Ground-state bootstrap of an anharmonic well in a magnetic field

A spinless particle of unit mass and charge moves in ℝ², with ħ = 1, in a uniform field B = 1 across the plane. H = ½(p − A)² + V, with A = ½B(−y, x) and
  V = −0.5(x² + y²) − (x² + y²)² + 0.5(x² + y²)³ − 3(x³ − 3xy²) + 0.25x.
Bound the ground energy E₀ on both sides.

Bounds, including those on V and trial energies, are rounded outwards (lower ones down, upper ones up). Widths, growth factors and percentages come from the printed numbers, and keep two significant digits.

Expanded,
  H = 0.5p_x² + 0.5p_y² − 0.5xp_y + 0.5yp_x + 0.5x⁶ + 1.5x⁴y² + 1.5x²y⁴ + 0.5y⁶ − x⁴ − 2x²y² − y⁴ − 3x³ + 9xy² − 0.375x² − 0.375y² + 0.25x.
Means are averaged over the symmetry y → −y with complex conjugation. The equations of motion are
  i[H, x] = p_x + 0.5y
  i[H, y] = p_y − 0.5x
  i[H, p_x] = 0.5p_y − 3x⁵ − 6x³y² − 3xy⁴ + 4x³ + 4xy² + 9x² − 9y² + 0.75x − 0.25
  i[H, p_y] = −0.5p_x − 3x⁴y − 6x²y³ − 3y⁵ + 4x²y + 4y³ − 18xy + 0.75y
and stationarity gives
  O = y: ⟨p_y⟩ − 0.5⟨x⟩ = 0
  O = p_x: 0.5⟨p_y⟩ − 3⟨x⁵⟩ − 6⟨x³y²⟩ − 3⟨xy⁴⟩ + 4⟨x³⟩ + 4⟨xy²⟩ + 9⟨x²⟩ − 9⟨y²⟩ + 0.75⟨x⟩ − 0.25 = 0
  O = xy: ⟨xp_y⟩ + ⟨yp_x⟩ − 0.5⟨x²⟩ + 0.5⟨y²⟩ = 0
  O = xp_x: ⟨p_x²⟩ + 0.5⟨xp_y⟩ + 0.5⟨yp_x⟩ − 3⟨x⁶⟩ − 6⟨x⁴y²⟩ − 3⟨x²y⁴⟩ + 4⟨x⁴⟩ + 4⟨x²y²⟩ + 9⟨x³⟩ − 9⟨xy²⟩ + 0.75⟨x²⟩ − 0.25⟨x⟩ = 0
  O = yp_y: ⟨p_y²⟩ − 0.5⟨xp_y⟩ − 0.5⟨yp_x⟩ − 3⟨x⁴y²⟩ − 6⟨x²y⁴⟩ − 3⟨y⁶⟩ + 4⟨x²y²⟩ + 4⟨y⁴⟩ − 18⟨xy²⟩ + 0.75⟨y²⟩ = 0
No operator lowers the ground energy, so ⟨O†[H, O]⟩ ≥ 0:
  O = x − iy: −⟨xp_y⟩ + ⟨yp_x⟩ + 0.5⟨x²⟩ + 0.5⟨y²⟩ + 1 ≥ 0
  O = p_x + ip_y: −0.5⟨p_x²⟩ − 0.5⟨p_y²⟩ + 3⟨x⁵p_y⟩ − 3⟨x⁴yp_x⟩ + 6⟨x³y²p_y⟩ − 6⟨x²y³p_x⟩ + 3⟨xy⁴p_y⟩ − 3⟨y⁵p_x⟩ − 4⟨x³p_y⟩ + 4⟨x²yp_x⟩ − 4⟨xy²p_y⟩ + 4⟨y³p_x⟩ − 9⟨x²p_y⟩ − 18⟨xyp_x⟩ + 9⟨y²p_y⟩ − 0.75⟨xp_y⟩ + 0.75⟨yp_x⟩ + 0.25⟨p_y⟩ + 9⟨x⁴⟩ + 18⟨x²y²⟩ + 9⟨y⁴⟩ − 8⟨x²⟩ − 8⟨y²⟩ − 0.75 ≥ 0
  O = p_x − ip_y: 0.5⟨p_x²⟩ + 0.5⟨p_y²⟩ − 3⟨x⁵p_y⟩ + 3⟨x⁴yp_x⟩ − 6⟨x³y²p_y⟩ + 6⟨x²y³p_x⟩ − 3⟨xy⁴p_y⟩ + 3⟨y⁵p_x⟩ + 4⟨x³p_y⟩ − 4⟨x²yp_x⟩ + 4⟨xy²p_y⟩ − 4⟨y³p_x⟩ + 9⟨x²p_y⟩ + 18⟨xyp_x⟩ − 9⟨y²p_y⟩ + 0.75⟨xp_y⟩ − 0.75⟨yp_x⟩ − 0.25⟨p_y⟩ + 9⟨x⁴⟩ + 18⟨x²y²⟩ + 9⟨y⁴⟩ − 8⟨x²⟩ − 8⟨y²⟩ − 0.75 ≥ 0
  O = p_x − ix: −⟨p_x²⟩ + 0.5⟨xp_y⟩ − 0.5⟨yp_x⟩ − 3⟨x⁶⟩ − 6⟨x⁴y²⟩ − 3⟨x²y⁴⟩ + 11.5⟨x⁴⟩ + 13⟨x²y²⟩ + 1.5⟨y⁴⟩ + 9⟨x³⟩ − 9⟨xy²⟩ − 5.25⟨x²⟩ − 2⟨y²⟩ − 9.25⟨x⟩ + 0.125 ≥ 0
  O = p_y − iy: −⟨p_y²⟩ + 0.5⟨xp_y⟩ − 0.5⟨yp_x⟩ − 3⟨x⁴y²⟩ − 6⟨x²y⁴⟩ − 3⟨y⁶⟩ + 1.5⟨x⁴⟩ + 13⟨x²y²⟩ + 11.5⟨y⁴⟩ − 18⟨xy²⟩ − 2⟨x²⟩ − 5.25⟨y²⟩ + 9⟨x⟩ + 0.125 ≥ 0
Products of x and p are Weyl-ordered.

The lowest Landau level and V ≥ −12.865, which a sum of squares proves, give E₀ ≥ −12.365.

By themselves, squares O†O with O above weight 3 add nothing, since their leading terms can't cancel. They count in the rows that impose both ⟨O†O⟩ ≥ 0 and ⟨O†[H, O]⟩ ≥ 0. The weights are 1 for x and y and 3 for each momentum. The table has the least and greatest ⟨H⟩ that the constraints allow, for all O up to a weight, from exactly checked semidefinite duals. The width between them is relative to E₀ − min V ≈ 7.40.

constraints | free moments | lower | upper | width | seconds
squares only | 27 | −8.50 | none | — | 0.02
both, weight 3 | 27 | −8.50 | 1.11 | 1.3 | 0.08
both, weight 4 | 48 | −5.75 | −1.51 | 0.57 | 0.3
both, weight 5 | 76 | −5.530 | −2.83 | 0.36 | 1
both, weight 6 | 106 | −5.4635 | −4.79 | 0.091 | 3
both, weight 7 | 148 | −5.46223 | −4.85 | 0.083 | 14
both, weight 8 | 202 | −5.4620980 | −4.86 | 0.081 | 48

A trial state with 46 oscillator states a mode gives E₀ ≤ −5.4620886. With constraints left out at weight 6, each bound's distance from the opposite end of the best interval, [−5.4620980, −5.4620886], grows by the factor in brackets:

restriction | lower | upper
momenta appear in no product | −5.81 (×250) | 0.18 (×8.4)
no product of two momenta | −5.4675 (×3.8) | −4.28 (×1.8)
no O above weight 3 mixes variables | −5.60 (×98) | −1.10 (×6.5)
⟨O†[H, O]⟩ ≥ 0 only to weight 5, stationarity kept | −5.4645 (×1.7) | −4.56 (×1.3)
⟨O†O⟩ only to weight 5 | −5.479 (×12) | −4.21 (×1.9)

With ⟨H⟩ at most the trial state's energy, the constraints bound other means, beside uncertified values.

mean of | certified at weight 6 | an optimum with squares only
L = xp_y − yp_x | [1.2874, 1.2934] | 1.35
x² + y² | [2.7346, 2.7393] | 2.94
x | [−0.809, −0.797] | −0.0047
x² − y² | [−1.277, −1.258] | 0.0022
(x² + y²)² | [8.218, 8.237] | 8.85

The trial states (x + iy)ᵐ exp(−(x² + y²)/4v) have energies
  m = 0: 0.25/v − 0.75v − 8v² + 24v³ ≤ 0.499 at v = 0.34
  m = 1: 0.5/v − 0.5 − 1.5v − 24v² + 96v³ ≤ 1.087 at v = 0.27
At B = 0, weight 6 and a trial state put the ground energy in [−5.4829, −5.4814], so the diamagnetic shift is in [0.01930, 0.02082]. Keeping the zero-field state adds B²⟨x² + y²⟩/8 ≈ 0.342, which is 1500% above the shift's upper bound. In other fields, at weight 6:

B | E₀ | ⟨xp_y − yp_x⟩
0.5 | [−5.48, −4.81] | [0.579, 0.659]
1.5 | [−5.44, −4.77] | [1.77, 1.95]
2 | [−5.41, −4.73] | [2.37, 2.60]